Which operators carry a lower bound: one Cl–O σ bond and one lone pair of dichlorine monoxide with its Cl1–O and O–Cl3 bonds stretched to 2.55 Å

Dichlorine monoxide (Cl₂O, SMILES ClOCl, with its heavy atoms numbered from the left), with its Cl1–O and O–Cl3 bonds stretched from 1.69 to 2.55 Å. It lies in the yz plane. We keep 4 electrons in 5 localized RHF/6-31G orbitals, and freeze the other 38. Filled in the mean field: 1 = px(O), 2 = σ(O–Cl3). Empty: 3 = σ*(O–Cl3), 4 = outer px(O), 5 = outer p(O). Outer orbitals lie beyond the valence shells.

Let a_p and b_p remove an up and a down electron from orbital p, and E_pq = a_p†a_q + b_p†b_q. Then H = Σ h_pq E_pq + ½ Σ (pq|rs) (E_pq E_rs − δ_qr E_ps) is defined by these rounded integrals, with h_pq = h_qp and (pq|rs) = (qp|rs) = (rs|pq). Any others are set to zero. That can drop small repulsion integrals. With that and the rounding, this H is only a model of the active space. Energies are in millihartree.
h11 = −2360, h22 = −1862, h33 = −1744, h44 = −860, h55 = −852, h14 = 391, h23 = −547, h25 = 261, h35 = 367
(11|11) = 819, (11|22) = 472, (11|33) = 473, (11|44) = 642, (11|55) = 592, (22|22) = 447, (22|33) = 447, (22|44) = 400, (22|55) = 439, (33|33) = 461, (33|44) = 397, (33|55) = 436, (44|44) = 551, (44|55) = 500, (55|55) = 550
(12|12) = 20, (13|13) = 21, (14|14) = 150, (15|15) = 17, (23|23) = 207, (24|24) = 9, (25|25) = 71, (34|34) = 8, (35|35) = 92, (45|45) = 25
(11|14) = −218, (11|23) = 249, (11|25) = −109, (11|35) = −169, (22|14) = −88, (22|23) = 69, (22|25) = −52, (22|35) = −81, (33|14) = −101, (33|23) = 60, (33|25) = −71, (33|35) = −87, (44|14) = −138, (44|23) = 180, (44|25) = −69, (44|35) = −119, (55|14) = −137, (55|23) = 195, (55|25) = −80, (55|35) = −134
(12|13) = 20, (12|15) = −8, (12|24) = −3, (12|34) = −7, (12|45) = 19, (13|15) = −10, (13|24) = −5, (13|34) = −8, (13|45) = 18, (14|23) = −89, (14|25) = 77, (14|35) = 91, (15|24) = 12, (15|34) = 11, (15|45) = −5, (23|25) = −54, (23|35) = −100, (24|34) = 7, (25|35) = 70, (34|45) = −5

E₀ is the lowest energy of this finite-basis H for 4 electrons with total spin 0. ⟨H⟩ is linear in the moments γ_pq = ⟨E_pq⟩ and Γ(pq|rs) = ⟨E_pq E_rs⟩ − δ_qr γ_ps, the spin-free one- and two-electron reduced density matrices (RDMs). As H is real, we can take the state to be real, with γ_pq = γ_qp and Γ(pq|rs) = Γ(rs|pq) = Γ(qp|sr). Minimizing ⟨H⟩ over all values of the moments that meet a chosen set of necessary conditions is a semidefinite program, and gives a lower bound (the variational 2-RDM method, or bootstrap).

Our operators are the excitations E_pq, the triplet excitations M_pq = √6 b_p†a_q, the singlet pairs S_pq = b_q a_p + b_p a_q, the triplet pairs T_pq = √6 a_q a_p, the hole pairs S† and T†, and c_p = √2 a_p and c†. The square roots only clear fractions. Averaging a state over all directions of its spin leaves γ and Γ unchanged, so we always do so, for trial states too. Then γ and Γ determine the averages of our operators' products. Normal ordering gives
⟨M_pq†M_rs⟩ = 3δ_pr γ_qs − Γ(qp|rs) − 2Γ(qs|rp)
⟨S_pq†S_rs⟩ = Γ(pr|qs) + Γ(ps|qr)
⟨T_pq†T_rs⟩ = Γ(pr|qs) − Γ(ps|qr)
For holes, add 2δ_pq w_rs + 2δ_rs w_pq − δ_ps w_rq − δ_rq w_ps to each Γ(pq|rs), where w = δ − γ.

The N-representability conditions that we impose are:
- Sum rules, two for the number of electrons and one for the total spin: R = Σ γ_pp − 4, R_pq = Σ_r Γ(pq|rr) − 3γ_pq and V_pq = Σ_r Γ(pr|rq) are zero.
- Box bounds: 0 ≤ γ_pp ≤ 2, 0 ≤ Γ(pp|qq) ≤ 4, and any other γ is within ±1 and Γ within ±2.
- ⟨A†A⟩ ≥ 0 for each single operator A above.
- The square O†O has ⟨O†O⟩ ≥ 0 for every real combination O of the operators in a chosen basis, so that their moment matrix ⟨A†B⟩ is positive semidefinite. It has a block for each type of operator, and the constant 1 counts as type E. Complete blocks give the P (S, T), Q (S†, T†) and G (E, M) conditions.

This H is small enough to diagonalize, so we do that first. To make a trial state, we take the main kets of the exact lowest state, and optimize and round their amplitudes. This trial state, which we don't normalize, gives an upper bound. In its kets, pq creates the singlet pair a_p†b_q† + a_q†b_p†, and pp creates a_p†b_p†.
ψ = 100|11 22⟩ − 55|11 33⟩ − 5|22 44⟩ − 4|11 25⟩ − 3|14 25⟩ + 3|33 44⟩ + 2|11 35⟩ + 2|14 23⟩ + 2|14 35⟩ − |14 33⟩
Its energy is U ≈ −5469.386, and its correlation energy, counted from its first ket, is 139. The orbitals hold 1.99, 1.53, 0.46, 0.01 and 0.01 electrons. By the gap we mean U minus the lower bound, and by a gain or loss a rise or fall of the lower bound. We also use E₀ to judge our progress and decide when to stop.

We start with all 111 operators in the basis. The bound is then −5474.48, and the gap is 5.09. Adding the T1 and T2 conditions as well, ⟨O†O + OO†⟩ ≥ 0 for every cubic O, would leave 2.013. The question is which of our operators the bound needs, if we let the gap grow to a limit of about 55. Choices are made before rounding, and ties or very near ties are broken arbitrarily. Gains, losses and computed bounds follow from the rounded gaps, so a very small gain or loss shows as zero. Moments, matrix entries, weights and other diagnostics are each rounded from unrounded values, so they can disagree in the last digits, or show as zero when small. Numbers are computed in floating point unless they are called proved. Proved bounds are rounded outwards, and the windows between them come from the printed numbers, as do percentages. By the minimizer we mean the optimal moments, taken near their analytic centre if they aren't unique.

Leaving aside the smallest blocks:
block | operators | gap without it | gap with no other block
E | 26 | 145.8 | 57.3
M | 25 | 5.83 | 531
S | 15 | 9.18 | 3639
S† | 15 | 17.00 | 4048
T | 10 | 7.27 | 8233
T† | 10 | 5.09 | 8233

The dual solution is a certificate: it writes ⟨H⟩ as the bound plus nonnegative terms, such as weighted squares. A term's slack is its value in ψ, so the slacks add up to the gap and show where the bound, or ψ, falls short. In a tight certificate, an operator's square can therefore have a large weight only if the operator nearly annihilates ψ. A certificate's split into squares isn't unique, so squares that we quote in different places can come from different splits.

These are some of the certificate's main squares:
weight | operator | slack
559 | E14 + 0.41 E25 + 0.31 E35 − 0.14 E23 + … | 0.7
174 | T15 + 0.52 T24 + 0.3 T34 + 0.05 T12 + … | 0.3
145 | E23 − 0.54 E35 + 0.53 E32 + 0.36 E11 + … | 0.7
128 | E25 + 0.5 E35 + 0.07 E22 − 0.14 + … | 0.1
122 | S55 − 0.22 S35 + 0.13 S23 − 0.12 S14 + … | 0.2
78 | M14 + 0.12 M25 − 0.06 M41 − 0.05 M44 + … | 0.3
33 | S11† + 0.28 S23† + 0.16 S22† + 0.14 S33† + … | 0.4
7.2 | M22 − 0.69 M23 + 0.58 M11 − 0.54 M25 + … | 0.2
5.9 | S22† + 0.56 S33† − 0.47 S23† − 0.06 S25† + … | 0.03
Since E14 puts an electron into the nearly full px(O), it nearly annihilates ψ, and its square averages to only 0.016 there.
To see why T15 and T12 go together, note that T15|11 25⟩ = T12|11 22⟩. These kets have amplitudes −4 and 100 in ψ, so they cancel in T15 + 0.04 T12. Its square averages to 0.0079 in ψ, against 0.015 for T15 alone.
Note that E23|11 33⟩ = E32|11 22⟩. These kets have amplitudes −55 and 100 in ψ, so they cancel in E23 + 0.55 E32. Its square averages to 0.0069 in ψ, against 0.47 for E23 alone.

Losses from leaving out sum rules instead: the R_pp → 0.00; the other R_pq → 0.00; the spin rules → 0.66; all but R → 1.56.

We first remove the whole of blocks T†, c and c†, which leaves a gap of 5.09. We then try removing each operator in turn, and drop E12, E42, E44, E45, E51, E54, E55, M25, M33, M34, M54, S25, S15†, S24†, S25†, S34† and S55†, which add little. That leaves a gap of 5.36. From here we remove one operator at a time. Removing an operator is like adding an infinite ε to its diagonal entry in the moment matrix. As ε grows, the bound falls at the rate Z, the operator's diagonal entry in the certificate's Gram matrix. But Z shrinks as other operators take over, at first over the range r = −Z/(dZ/dε). So Zr is a rough guide to the loss. It is usually too low, and far too low if the others can't take over fully. One extra solve gives Z and r for every operator, from the interior-point solver's Hessian on the central path at a barrier weight of gap/200. The first time, we try every removal by solving again. After that we try the four with the least Zr, five at random, and those that lost least when last tried. We take the one that loses least, and the tables show it with a random sample of the others that we tried.

Next we remove these, with the gap after each: S45† → 5.37; M53 → 5.38; S12† → 5.41; S13† → 5.41; M44 → 5.46; E43 → 5.50; M45 → 5.56; S35† → 5.66; M24 → 5.79.

With 65 operators left, the gap is 5.79. We try 13 removals, and show 5.
operator | Z | r | Zr | loss
M51 | 0.017 | 4.2 | 0.071 | 0.15
S45 | 209 | 0.019 | 4.0 | 1.24
S11† | 12 | 0.14 | 1.7 | 12.20
S14† | 1.1 | 0.16 | 0.18 | 0.22
T13 | 0.20 | 0.90 | 0.18 | 0.17
We remove M51, which moves an electron from px(O) to outer p(O) and flips its spin.
The new minimizer has Γ(15|15) = −0.04 (0.00 in ψ; coefficient 17 in ⟨H⟩, counting every term with this moment) and Γ(11|55) = 0.0122 (0.0100 in ψ). For A = M15, B = M43, C = M42 and D = M51,
⟨A†A⟩ = 3γ55 − 2Γ(11|55) − Γ(15|51) = 0.0085
⟨A†B⟩ = −2Γ(14|35) − Γ(15|34) = 0.065, ⟨B†B⟩ = 3γ33 − 2Γ(33|44) − Γ(34|43) = 1.56
⟨A†C⟩ = −2Γ(14|25) − Γ(15|24) = 0.153, ⟨B†C⟩ = 3γ23 − 2Γ(23|44) − Γ(24|43) = 0.05, ⟨C†C⟩ = 3γ22 − 2Γ(22|44) − Γ(24|42) = 4.59
⟨A†D⟩ = −3Γ(15|15) = 0.121, ⟨B†D⟩ = −2Γ(13|45) − Γ(15|43) = 0.00, ⟨C†D⟩ = −2Γ(12|45) − Γ(15|42) = 0.00, ⟨D†D⟩ = 3γ11 − 2Γ(11|55) − Γ(15|51) = 5.74
So O = A − 0.04B − 0.03C − 0.02D has ⟨O†O⟩ = −0.0017, against 0.0024 in ψ.

Next we remove E31, which leaves a gap of 6.11.

With 63 operators left, the gap is 6.11. We try 11 removals, and show 6.
operator | Z | r | Zr | loss
M12 | 6.0 | 0.11 | 0.66 | 0.83
M21 | 0.11 | 1.1 | 0.12 | 0.16
S11 | 0.74 | 1.5 | 1.1 | 34.9
S13 | 1.0 | 0.75 | 0.75 | 0.63
S14 | 6.6 | 0.0064 | 0.042 | 20.04
T13 | 0.21 | 0.87 | 0.18 | 0.15
We remove T13, which takes a triplet pair from px(O) and σ*(O–Cl3).
The new minimizer has Γ(45|54) = 0.0003 (−0.0020 in ψ; coefficient 25 in ⟨H⟩) and Γ(14|35) = −0.046 (−0.033 in ψ; coefficient 182 in ⟨H⟩). For A = T45, B = T13 and C = T12,
⟨A†A⟩ = Γ(44|55) − Γ(45|54) = 0.0031
⟨A†B⟩ = Γ(14|35) − Γ(15|34) = −0.072, ⟨B†B⟩ = Γ(11|33) − Γ(13|31) = 1.36
⟨A†C⟩ = Γ(14|25) − Γ(15|24) = −0.11, ⟨B†C⟩ = Γ(11|23) − Γ(12|31) = 0.08, ⟨C†C⟩ = Γ(11|22) − Γ(12|21) = 4.34
So O = A + 0.05B + 0.02C has ⟨O†O⟩ = −0.0032, against 0.00072 in ψ.

With 62 operators left, the gap is 6.26. We try 11 removals, and show 7.
operator | Z | r | Zr | loss
E21 | 0.59 | 0.29 | 0.17 | 0.18
E53 | 6.2 | 1.2 | 7.4 | 13.89
M13 | 11 | 0.083 | 0.91 | 0.84
M21 | 0.10 | 1.1 | 0.11 | 0.15
S33 | 2.9 | 0.036 | 0.10 | 5.20
S44† | 0.046 | 2.2 | 0.10 | 0.17
T34 | 24 | 0.027 | 0.65 | 0.91
We remove M21, which moves an electron from px(O) to σ(O–Cl3) and flips its spin.
The new minimizer has γ23 = 0.025 (−0.004 in ψ; coefficient −1094 in ⟨H⟩) and Γ(12|31) = −0.07 (0.00 in ψ; coefficient 40 in ⟨H⟩). For A = M13, B = M12, C = M21 and D = M31,
⟨A†A⟩ = 3γ33 − 2Γ(11|33) − Γ(13|31) = 0.1231
⟨A†B⟩ = 3γ23 − 2Γ(11|23) − Γ(12|31) = 0.1356, ⟨B†B⟩ = 3γ22 − 2Γ(11|22) − Γ(12|21) = 0.1929
⟨A†C⟩ = −3Γ(12|13) = 0.022, ⟨B†C⟩ = −3Γ(12|12) = −0.153, ⟨C†C⟩ = 3γ11 − 2Γ(11|22) − Γ(12|21) = 1.30
⟨A†D⟩ = −3Γ(13|13) = 0.323, ⟨B†D⟩ = −3Γ(12|13) = 0.022, ⟨C†D⟩ = −2Γ(11|23) − Γ(12|31) = 0.06, ⟨D†D⟩ = 3γ11 − 2Γ(11|33) − Γ(13|31) = 4.23
So O = A − 0.8B − 0.1C − 0.07D has ⟨O†O⟩ = −0.0075, against 0.062 in ψ.

With 61 operators left, the gap is 6.41. We try 15 removals, and show 8.
operator | Z | r | Zr | loss
E21 | 0.94 | 0.62 | 0.58 | 32.1
E23 | 140 | 0.087 | 12 | 81.5
M11 | 3.0 | 0.16 | 0.48 | 0.52
M35 | 25 | 0.016 | 0.40 | 0.45
M55 | 21 | 0.011 | 0.23 | 0.26
S14 | 6.6 | 0.0081 | 0.053 | 20.09
S33 | 2.9 | 0.038 | 0.11 | 5.25
S44† | 0.047 | 2.2 | 0.10 | 0.18
We remove S44†, which puts a singlet pair into outer px(O).
The new minimizer has Γ(11|11) = 1.83 (1.98 in ψ) and Γ(13|13) = −0.11 (0.00 in ψ; coefficient 21 in ⟨H⟩). For A = S11†, B = S22†, C = S33† and D = S44†,
⟨A†A⟩ = 4 − 4γ11 + 2Γ(11|11) = 0.0284
⟨A†B⟩ = 2Γ(12|12) = 0.1062, ⟨B†B⟩ = 4 − 4γ22 + 2Γ(22|22) = 0.860
⟨A†C⟩ = 2Γ(13|13) = −0.215, ⟨B†C⟩ = 2Γ(23|23) = −1.549, ⟨C†C⟩ = 4 − 4γ33 + 2Γ(33|33) = 2.840
⟨A†D⟩ = 2Γ(14|14) = −0.234, ⟨B†D⟩ = 2Γ(24|24) = −0.05, ⟨C†D⟩ = 2Γ(34|34) = 0.03, ⟨D†D⟩ = 4 − 4γ44 + 2Γ(44|44) = 3.96
So O = A + 0.5B + 0.34C + 0.06D has ⟨O†O⟩ = −0.011, against 0.018 in ψ.

Next we remove these, with the gap after each: S14† → 6.83; M55 → 7.06.

With 58 operators left, the gap is 7.06. We try 11 removals, and show 7.
operator | Z | r | Zr | loss
E34 | 19 | 0.010 | 0.19 | 0.30
M35 | 14 | 0.013 | 0.18 | 0.25
M42 | 0.059 | 2.2 | 0.13 | 0.32
M43 | 0.10 | 1.0 | 0.10 | 0.24
S23 | 4.6 | 0.019 | 0.087 | 29.9
S33 | 2.7 | 0.045 | 0.12 | 19.78
S34 | 52 | 0.0092 | 0.48 | 0.46
We remove M43, which moves an electron from σ*(O–Cl3) to outer px(O) and flips its spin.
The new minimizer has Γ(11|55) = 0.0129 (0.0100 in ψ) and Γ(13|15) = 0.034 (0.000 in ψ; coefficient −20 in ⟨H⟩). For A = M15, B = M43, C = M42 and D = M31,
⟨A†A⟩ = 3γ55 − 2Γ(11|55) − Γ(15|51) = 0.0072
⟨A†B⟩ = −2Γ(14|35) − Γ(15|34) = 0.079, ⟨B†B⟩ = 3γ33 − 2Γ(33|44) − Γ(34|43) = 1.59
⟨A†C⟩ = −2Γ(14|25) − Γ(15|24) = 0.148, ⟨B†C⟩ = 3γ23 − 2Γ(23|44) − Γ(24|43) = 0.07, ⟨C†C⟩ = 3γ22 − 2Γ(22|44) − Γ(24|42) = 4.58
⟨A†D⟩ = −3Γ(13|15) = −0.101, ⟨B†D⟩ = −3Γ(13|43) = −0.04, ⟨C†D⟩ = −2Γ(12|43) − Γ(13|42) = −0.05, ⟨D†D⟩ = 3γ11 − 2Γ(11|33) − Γ(13|31) = 4.23
So O = A − 0.05B − 0.03C + 0.02D has ⟨O†O⟩ = −0.0035, against 0.0021 in ψ.

With 57 operators left, the gap is 7.30. We try 10 removals, and show 8.
operator | Z | r | Zr | loss
E23 | 136 | 0.079 | 11 | 85.1
E53 | 7.2 | 1.5 | 11 | 16.46
M15 | 19 | 0.0062 | 0.12 | 0.23
M42 | 0.051 | 2.2 | 0.11 | 0.16
S15 | 111 | 0.018 | 2.0 | 2.15
S23 | 4.8 | 0.018 | 0.086 | 29.9
S33 | 2.7 | 0.042 | 0.11 | 19.66
T25 | 117 | 0.0051 | 0.60 | 77.0
We remove M42, which moves an electron from σ(O–Cl3) to outer px(O) and flips its spin.
The new minimizer has Γ(13|15) = 0.04 (0.00 in ψ; coefficient −20 in ⟨H⟩) and Γ(11|55) = 0.0128 (0.0100 in ψ). For A = M15, B = M31 and C = M42,
⟨A†A⟩ = 3γ55 − 2Γ(11|55) − Γ(15|51) = 0.0068
⟨A†B⟩ = −3Γ(13|15) = −0.129, ⟨B†B⟩ = 3γ11 − 2Γ(11|33) − Γ(13|31) = 4.25
⟨A†C⟩ = −2Γ(14|25) − Γ(15|24) = 0.152, ⟨B†C⟩ = −2Γ(12|43) − Γ(13|42) = −0.05, ⟨C†C⟩ = 3γ22 − 2Γ(22|44) − Γ(24|42) = 4.58
So O = A + 0.03B − 0.03C has ⟨O†O⟩ = −0.0020, against 0.0060 in ψ.

With 56 operators left, the gap is 7.46. We try 10 removals, and show 6.
operator | Z | r | Zr | loss
E25 | 320 | 0.030 | 10 | 23.7
M15 | 10 | 0.010 | 0.10 | 0.13
M32 | 2.1 | 0.30 | 0.63 | 0.41
M35 | 12 | 0.013 | 0.16 | 0.20
S23 | 5.4 | 0.016 | 0.086 | 29.8
T14 | 174 | 0.00074 | 0.13 | 76.4
We remove M15, which moves an electron from outer p(O) to px(O) and flips its spin. That makes the constant matter more: its loss rises from 0.82 to 5.04.
The new minimizer has γ23 = 0.026 (−0.004 in ψ; coefficient −1094 in ⟨H⟩) and Γ(12|31) = −0.08 (0.00 in ψ; coefficient 40 in ⟨H⟩). For A = M15, B = M13, C = M12 and D = M31,
⟨A†A⟩ = 3γ55 − 2Γ(11|55) − Γ(15|51) = 0.008
⟨A†B⟩ = 3γ35 − 2Γ(11|35) − Γ(13|51) = −0.003, ⟨B†B⟩ = 3γ33 − 2Γ(11|33) − Γ(13|31) = 0.135
⟨A†C⟩ = 3γ25 − 2Γ(11|25) − Γ(12|51) = −0.018, ⟨B†C⟩ = 3γ23 − 2Γ(11|23) − Γ(12|31) = 0.153, ⟨C†C⟩ = 3γ22 − 2Γ(11|22) − Γ(12|21) = 0.211
⟨A†D⟩ = −3Γ(13|15) = −0.15, ⟨B†D⟩ = −3Γ(13|13) = 0.35, ⟨C†D⟩ = −3Γ(12|13) = 0.05, ⟨D†D⟩ = 3γ11 − 2Γ(11|33) − Γ(13|31) = 4.22
So O = A − 0.8B + 0.6C + 0.1D has ⟨O†O⟩ = −0.031, against 0.075 in ψ.

Next we remove M35, which leaves a gap of 7.67.

With 54 operators left, the gap is 7.67. We try 12 removals, and show 6.
operator | Z | r | Zr | loss
E34 | 22 | 0.011 | 0.24 | 0.37
M52 | 0.069 | 2.0 | 0.14 | 0.22
S22 | 1.3 | 0.11 | 0.14 | 32.9
S23 | 7.8 | 0.015 | 0.12 | 31.6
S11† | 11 | 0.19 | 2.1 | 31.4
T45 | 79 | 0.011 | 0.87 | 0.52
We remove M52, which moves an electron from σ(O–Cl3) to outer p(O) and flips its spin.
The new minimizer has Γ(13|24) = 0.03 (−0.03 in ψ; coefficient −10 in ⟨H⟩) and Γ(14|14) = −0.119 (−0.101 in ψ; coefficient 150 in ⟨H⟩). For A = M14, B = M41, C = M32 and D = M52,
⟨A†A⟩ = 3γ44 − 2Γ(11|44) − Γ(14|41) = 0.02560
⟨A†B⟩ = −3Γ(14|14) = 0.3561, ⟨B†B⟩ = 3γ11 − 2Γ(11|44) − Γ(14|41) = 5.69
⟨A†C⟩ = −2Γ(13|24) − Γ(14|23) = −0.122, ⟨B†C⟩ = −2Γ(12|34) − Γ(14|32) = −0.07, ⟨C†C⟩ = 3γ22 − 2Γ(22|33) − Γ(23|32) = 4.34
⟨A†D⟩ = −Γ(14|25) − 2Γ(15|24) = 0.082, ⟨B†D⟩ = −2Γ(12|54) − Γ(14|52) = 0.01, ⟨C†D⟩ = −2Γ(22|35) − Γ(23|52) = 0.02, ⟨D†D⟩ = 3γ22 − 2Γ(22|55) − Γ(25|52) = 4.60
So O = A − 0.06B + 0.03C − 0.02D has ⟨O†O⟩ = −0.0013, against 0.0065 in ψ.

Next we remove these, with the gap after each: M11 → 7.98; M23 → 8.06.

With 51 operators left, the gap is 8.06. We try 8 removals.
operator | Z | r | Zr | loss
E41 | 5.4 | 1.9 | 10 | 18.08
M13 | 5.1 | 0.087 | 0.44 | 0.18
M22 | 0.39 | 0.35 | 0.14 | 0.27
M31 | 0.088 | 2.5 | 0.22 | 0.18
M32 | 0.044 | 3.7 | 0.16 | 0.22
S15 | 106 | 0.028 | 3.0 | 2.50
S24 | 37 | 0.014 | 0.52 | 44.6
T14 | 189 | 0.0010 | 0.19 | 76.5
We remove M13, which moves an electron from σ*(O–Cl3) to px(O) and flips its spin.

Next we remove these, with the gap after each: M12 → 8.24; M31 → 8.24.

With 48 operators left, the gap is 8.24. We try 11 removals, and show 7.
operator | Z | r | Zr | loss
E13 | 1.3 | 0.35 | 0.46 | 0.69
E33 | 13 | 0.029 | 0.38 | 0.93
M22 | 0.34 | 0.37 | 0.13 | 0.22
M32 | 0.042 | 3.6 | 0.15 | 0.20
S55 | 156 | 0.069 | 11 | 109.6
T14 | 186 | 0.0010 | 0.19 | 76.6
T34 | 28 | 0.042 | 1.2 | 1.13
We remove M32, which moves an electron from σ(O–Cl3) to σ*(O–Cl3) and flips its spin.

Next we remove these, with the gap after each: M22 → 8.65; T45 → 9.04; E34 → 9.43; M14 → 10.12; M41 → 10.12; E13 → 11.10.

With 41 operators left, the gap is 11.10. We try 10 removals, and show 6.
operator | Z | r | Zr | loss
E14 | 437 | 0.17 | 74 | 212.3
E24 | 43 | 0.0044 | 0.19 | 124.0
S15 | 67 | 0.025 | 1.7 | 2.48
T14 | 120 | 0.0010 | 0.12 | 111.8
T23 | 1.0 | 1.3 | 1.3 | 10.16
T34 | 17 | 0.027 | 0.46 | 1.30
We remove T34, which takes a triplet pair from σ*(O–Cl3) and outer px(O).

With 40 operators left, the gap is 12.40. We try 15 removals, and show 8.
operator | Z | r | Zr | loss
E22 | 30 | 0.043 | 1.3 | 138.6
E24 | 79 | 0.0043 | 0.34 | 124.0
S15 | 68 | 0.029 | 2.0 | 73.6
S34 | 148 | 0.013 | 1.9 | 116.1
S22† | 17 | 0.13 | 2.2 | 10.96
T12 | 0.33 | 5.3 | 1.7 | 2.79
T14 | 99 | 0.0013 | 0.13 | 111.8
T24 | 61 | 0.056 | 3.4 | 2.95
We remove T12, which takes a triplet pair from px(O) and σ(O–Cl3).

With 39 operators left, the gap is 15.19. We try 10 removals, and show 5.
operator | Z | r | Zr | loss
1 | 82 | 0.0046 | 0.38 | 26.1
E22 | 32 | 0.041 | 1.3 | 147.3
E24 | 46 | 0.0060 | 0.28 | 124.0
S34 | 134 | 0.0078 | 1.0 | 115.8
T15 | 58 | 0.032 | 1.9 | 1.30
We remove T15, which takes a triplet pair from px(O) and outer p(O).

Next we remove these, with the gap after each: T24 → 16.49; S33† → 23.06.

With 36 operators left, the gap is 23.06. We try 11 removals, and show 6.
operator | Z | r | Zr | loss
E52 | 2.7 | 1.5 | 4.1 | 7.6
S13 | 1.5 | 0.64 | 1.0 | 73.4
S45 | 278 | 0.012 | 3.3 | 138.9
S22† | 1.0 | 0.41 | 0.41 | 8.3
T23 | 1.0 | 0.90 | 0.90 | 8.5
T25 | 85 | 0.0029 | 0.25 | 81.2
We remove E52, which moves an electron from σ(O–Cl3) to outer p(O).

With 35 operators left, the gap is 30.7. We try 14 removals, and show 7.
operator | Z | r | Zr | loss
E35 | 134 | 0.027 | 3.6 | 250.9
E41 | 13 | 4.0 | 52 | 259.2
E53 | 13 | 1.3 | 17 | 28.0
S13 | 2.0 | 0.70 | 1.4 | 73.4
S22 | 7.2 | 2.0 | 14 | 190.0
S22† | 0.69 | 0.80 | 0.55 | 7.5
T14 | 97 | 0.0034 | 0.33 | 111.4
We remove S22†, which puts a singlet pair into σ(O–Cl3).

With 34 operators left, the gap is 38.2. We try 9 removals, and show 8.
operator | Z | r | Zr | loss
E32 | 47 | 3.5 | 165 | 220.3
E53 | 15 | 1.2 | 18 | 28.8
S12 | 1.2 | 2.3 | 2.8 | 83.2
S34 | 109 | 0.010 | 1.1 | 114.7
S23† | 18 | 0.77 | 14 | 19.7
T23 | 0.87 | 0.59 | 0.51 | 8.0
T25 | 97 | 0.0045 | 0.44 | 80.8
T35 | 24 | 0.026 | 0.62 | 33.1
We remove T23, which takes a triplet pair from σ(O–Cl3) and σ*(O–Cl3).

Every removal that we try now would take the gap past our limit, so we stop. A check of all the removals shows that the cheapest, of S11†, would raise it to 66.3. We end with these 33 operators, for which the bound is −5515.6 and the gap is 46.2:
Block E: all but E12, E13, E31, E34, E42, E43, E44, E45, E51, E52, E54 and E55
Block S: all but S25
Block S†: S11†, S23†
Block T: T14, T25, T35

Losses don't add. Two operators that can stand in for each other lose more together than the sum, and two that need each other lose less. We try a random 40 of the 359 pairs that share an orbital or a block. These are the three that lose most relative to the sum, the two that lose least, and two more at random:
A | B | without A | without B | without both
E15 | T14 | 154.6 | 103.6 | 182.6
E32 | S22 | 232.9 | 222.4 | 978
E32 | S23 | 232.9 | 75.9 | 482
E41 | S11 | 260 | 148.5 | 687
S11 | S34 | 148.5 | 115.4 | 264
S12 | S23† | 83.1 | 20.1 | 103.0
T14 | T25 | 103.6 | 80.8 | 108.8

The sum-of-squares certificate for the conditions that we chose, rounded to rational numbers and verified in exact arithmetic, proves E₀ ≥ −5515.6. These are some of its main squares:
weight | operator | slack
520 | E25 + 0.12 E41 + 0.11 E14 + 0.1 + … | 8.7
475 | E14 − 0.14 E11 − 0.14 E23 − 0.13 E32 + … | 4.5
217 | S44 + 0.07 S11 + … | 0.5
136 | E23 − 0.59 E33 − 0.57 E22 + 0.89 + … | 2.8
70 | E35 − 0.23 E22 − 0.17 E33 + 0.7 + … | 0.5
14 | S33 − 0.87 S23 + 0.81 S22 + 0.34 S11 | 9.4
Since E25 takes an electron from the nearly empty outer p(O), it nearly annihilates ψ, and its square averages to only 0.012 there.

With the trial state, we have proved −5515.6 ≤ E₀ ≤ −5469.3, a window of 46.3, or 33% of ψ's correlation energy. Our earlier diagonalization gave E₀ ≈ −5471.4, so the lower bound is off by 44.2 and the upper by 2.1.